Weighted cluster bounds for the Hubbard model on the Shastry–Sutherland lattice at n = 1

Spin-½ electrons move on an infinite two-dimensional lattice with sites A, B, C and D in each cell. Each cell's bonds, with the far end's cell offset in brackets, are of two types:
  α (sides): A–B, A–C, B–D, C–D, B–A(1,0), D–C(1,0), C–A(0,1), D–B(0,1), with t = 1
  β (dimers): A–D, B–C(1,−1), with t = 0.7
Each site has five bonds.

  H = −Σ_bonds t T_ij + Σ_sites U d_i,

with T_ij = Σ_σ (c†_iσ c_jσ + h.c.), n_i = n_i↑ + n_i↓ and d_i = n_i↑ n_i↓. Here U = 4. There is n = 1 electron per site, and e is the ground-state energy per site. How well do clusters of 2 to 8 sites, and stars, bound e from below?

Bounds are rounded outwards (lower ones down, upper ones up), and levels are rounded down unless marked “about”; a tiny safety margin can shift even round values. Unless stated otherwise, gaps and percentages come from the printed numbers.

Single bonds. Sharing each site's terms equally among its bonds writes H as a sum of two-site operators h.
  α, 8 per cell: h = −T_12 + 0.8(d_1 + d_2). Its covalent and even ionic singlets form [[0, −2], [−2, 0.8]]. With N = 0 to 4 electrons the lowest levels are 0, −1, 0.4 − 0.4√26 ≥ −1.6397, −0.2 and 1.6.
  β, 2 per cell: h = −0.7 T_12 + 0.8(d_1 + d_2). Its covalent and even ionic singlets form [[0, −1.4], [−1.4, 0.8]]. The levels are 0, −0.7, 0.4 − 0.2√53 ≥ −1.0561, 0.1 and 1.6.
The minima add, so e ≥ [8 × (−1.6397) + 2 × (−1.0561)]/4 ≥ −3.8075.

Stars. Give each site its own terms, with μ = 2, and half of each of its bonds. Its neighbours then enter through a single orbital 2, with hopping ½√(Σt²).
  Σt² = 4 × 1² + 0.7², so h = −√1.1225 T_12 + 4 d_1 − 2 n_1, with lowest levels 0, −1 − 0.05√849 ≥ −2.4569, −1 − 0.3√61 ≥ −3.3431, −1 − 0.05√849 ≥ −2.4569 and 0 for N = 0 to 4.
So e ≥ [4 × (−3.3431) + 2 × 4]/4 = −1.3431.

Upper bounds come from trial states. Uncorrelated sites, filled at random so as to minimize just the on-site terms, have energy 0. A Hartree–Fock state (local spins up to 0.31, hardly any net spin) gives e ≤ −0.8372. Separate strips holding 17/20 of the bonds, in matrix-product states of bond dimension 120, give e ≤ −0.7947. A gap is the distance from a lower bound to −0.8372, relative to the energy 0.8372 gained over the uncorrelated sites.

Anderson's clusters. Averaging a ground state over the lattice's symmetries keeps its energy and gives equivalent terms equal means. All sites are equivalent. So if a cluster operator h has the same total coefficient, for each type of term, as one cell of H − μ Σ n_i, then 4e − 4μ = ⟨h⟩, which is at least the lowest level λ of h over all sectors of particle number and Sᶻ. Each bound has its own best μ, and a cluster's means refer to a mixture of the lowest states of h with the right density. The table gives the lower bound on e when each total is shared equally, and when the shares are optimized. Sites are named by position, so B10 is site B of cell (1,0).
row | sites | shape | bonds | largest sector | equal weights | optimized | gap | seconds
(a) | A00 B00 D00 | triangle | 2α 1β | 9 | −2.1167 | −2.0001 | 139% | 0.1
(b) | A00 B00 C00 D00 | two triangles | 4α 1β | 36 | −1.4339 | −1.4234 | 70% | <0.1
(c) | A00 B00 D00 A10 C10 | triangle, 4-ring | 5α 1β | 100 | −1.6403 | −1.5347 | 83% | 0.3
(d) | A00 B00 C00 D00 B01 | two triangles, one dangling site | 5α 1β | 100 | −1.5767 | −1.3764 | 64% | 0.2
(e) | A00 B00 C00 D00 A01 B01 | two triangles, 4-ring | 7α 1β | 400 | −1.5044 | −1.3408 | 60% | 0.9
(f) | A00 B00 C00 D00 B01 C10 | three triangles | 6α 2β | 400 | −1.4794 | −1.3097 | 56% | 0.6
(g) | A00 B00 C00 D00 A01 B01 C10 | three triangles, 4-ring | 8α 2β | 1225 | −1.4807 | −1.2995 | 55% | 3
(h) | B01 C10 A11 B11 C11 D11 B12 | three triangles, one dangling site | 7α 2β | 1225 | −1.4967 | −1.2729 | 52% | 2
(i) | A00 B00 C00 D00 A01 B01 A10 C10 | three triangles, two 4-rings | 10α 2β | 4900 | −1.3962 | −1.2416 | 48% | 12
(j) | B01 C10 A11 B11 C11 D11 B12 C21 | four triangles | 8α 3β | 4900 | −1.4057 | −1.2202 | 46% | 5
With equal weights (c), (d), (e), (f), (g) and (h) each lose to some smaller cluster. Optimized, (d) with 5 sites beats every equal-weight row. At equal size, optimized (h) beats (g) and (j) beats (i) despite having fewer bonds.

Number the sites as listed, from 1. Row (a) has bonds α 12 23, β 13. Its optimized weights, at μ = 3.4, round to
  h = −8(T_12 + T_23)/2 − 1.4 T_13 + 16 d_2 − 2.8(n_1 + n_3)/2 − 10.8 n_2.
With 0, 1, 2, … electrons the lowest levels are about 0.00, −13.73, −21.600, −21.600, −21.600, −19.33, −11.20. The proved minimum gives e ≥ [−21.6001 + 3.4 × 4]/4 ≥ −2.0001.

Row (e) has bonds α 12 13 24 34 35 46 56, β 14. Its optimized weights, at μ = 2.47, round to
  h = −1.23 T_12 − 1.31 T_13 − 1.36 T_24 − 2.06 T_34 − 0.74 T_35 − 0.83 T_46 − 0.47 T_56 − 1.4 T_14 + 2.61 d_1 + 1.95 d_2 + 4 d_3 + 5.31 d_4 + 1.06 d_5 + 1.07 d_6 − 1.79 n_1 − 1.53 n_2 − 2.43 n_3 − 3.26 n_4 − 0.68 n_5 − 0.19 n_6.
The levels are about 0.00, −6.40, −11.77, −13.49, −14.75, −15.18, −15.244, −15.09, −14.52, −13.29, −11.27, −8.12, −3.76. The proved minimum gives e ≥ [−15.2440 + 2.47 × 4]/4 = −1.3410. A separate certificate, not shown, has less rounded coefficients, and its own minimum over all particle numbers gives −1.3408.

Row (f) has bonds α 12 13 24 34 45 46, β 14 56. Its optimized weights, at μ = 2.49, round to
  h = −1.76(T_12 + T_13)/2 − 3.99(T_24 + T_34)/2 − 2.25(T_45 + T_46)/2 − 1.32 T_14 − 0.08 T_56 + 2.24 d_1 + 3.65(d_2 + d_3)/2 + 9.42 d_4 + 0.69(d_5 + d_6)/2 − 1.78 n_1 − 2.48(n_2 + n_3)/2 − 5.34 n_4 − 0.36(n_5 + n_6)/2.
The levels are about 0.00, −7.58, −12.59, −13.59, −14.59, −15.192, −15.202, −15.194, −15.00, −14.35, −12.98, −9.97, −3.92. The proved minimum gives e ≥ [−15.2023 + 2.49 × 4]/4 ≥ −1.3106. A separate certificate with less rounded coefficients gives −1.3097.

Row (j) has bonds α 13 23 34 35 46 56 67 68, β 12 36 78. In its certificate, at μ = 2.48, h is the sum over rows of the coefficient times the average of the operators.
operators | equal share | mean at equal shares (uncertified) | optimized coefficient, rounded
T_ij on α bonds, total −8:
  T_13, T_23, T_67, T_68 | 1/2 | 0.95 | −2.5
  T_34, T_35, T_46, T_56 | 1/2 | 0.84 | −5.5
T_ij on β bonds, total −1.4:
  T_12, T_78 | 2/3 | 0.84 | −0.01
  T_36 | 1/3 | 0.38 | −1.39
d_i, total 16:
  d_1, d_2, d_7, d_8 | 1/2 | 0.14 | 0.16
  d_3, d_6 | 1/4 | 0.18 | 12.75
  d_4, d_5 | 1/4 | 0.16 | 3.09
n_i, total −9.92:
  n_1, n_2, n_7, n_8 | 1/2 | 1.01 | −0.08
  n_3, n_6 | 1/4 | 0.93 | −7.65
  n_4, n_5 | 1/4 | 1.06 | −2.19
The levels are about 0.00, −6.69, −12.10, −13.22, −14.18, −14.68, −14.785, −14.802, −14.801, −14.800, −14.783, −14.758, −14.73, −13.69, −11.67, −7.97, −3.84. The proved minimum gives e ≥ [−14.8017 + 2.48 × 4]/4 ≥ −1.2205. A separate certificate with less rounded coefficients gives −1.2202. Equal weights let ⟨T_12⟩ exceed ⟨T_36⟩ by 0.46, and the optimum brings both to about 0.51.

Reweighting (j) gains 0.1855, or 33% of its gap at equal weights. By the unrounded bounds of separate runs, reweighting only T_ij gives 16% of that gain, only n_i gives 4% and only d_i gives 1%. Reweighting all but T_ij gives 37%, all but n_i gives 20% and all but d_i gives 25%.

The gap 0.3830 of (j) splits among the terms of H by the difference of their uncertified means:
term | coefficient per site | mean in the bound | in the best trial state | part of the gap
T_ij on α bonds | −2 | 0.83021 | 0.67745 | 0.306
T_ij on β bonds | −0.35 | 0.51374 | 0.25600 | 0.090
d_i | 4 | 0.15502 | 0.15181 | −0.013

Result: −1.2202 ≤ e ≤ −0.8372, a gap of 46%. The lower bound comes from the separate certificate for row (j).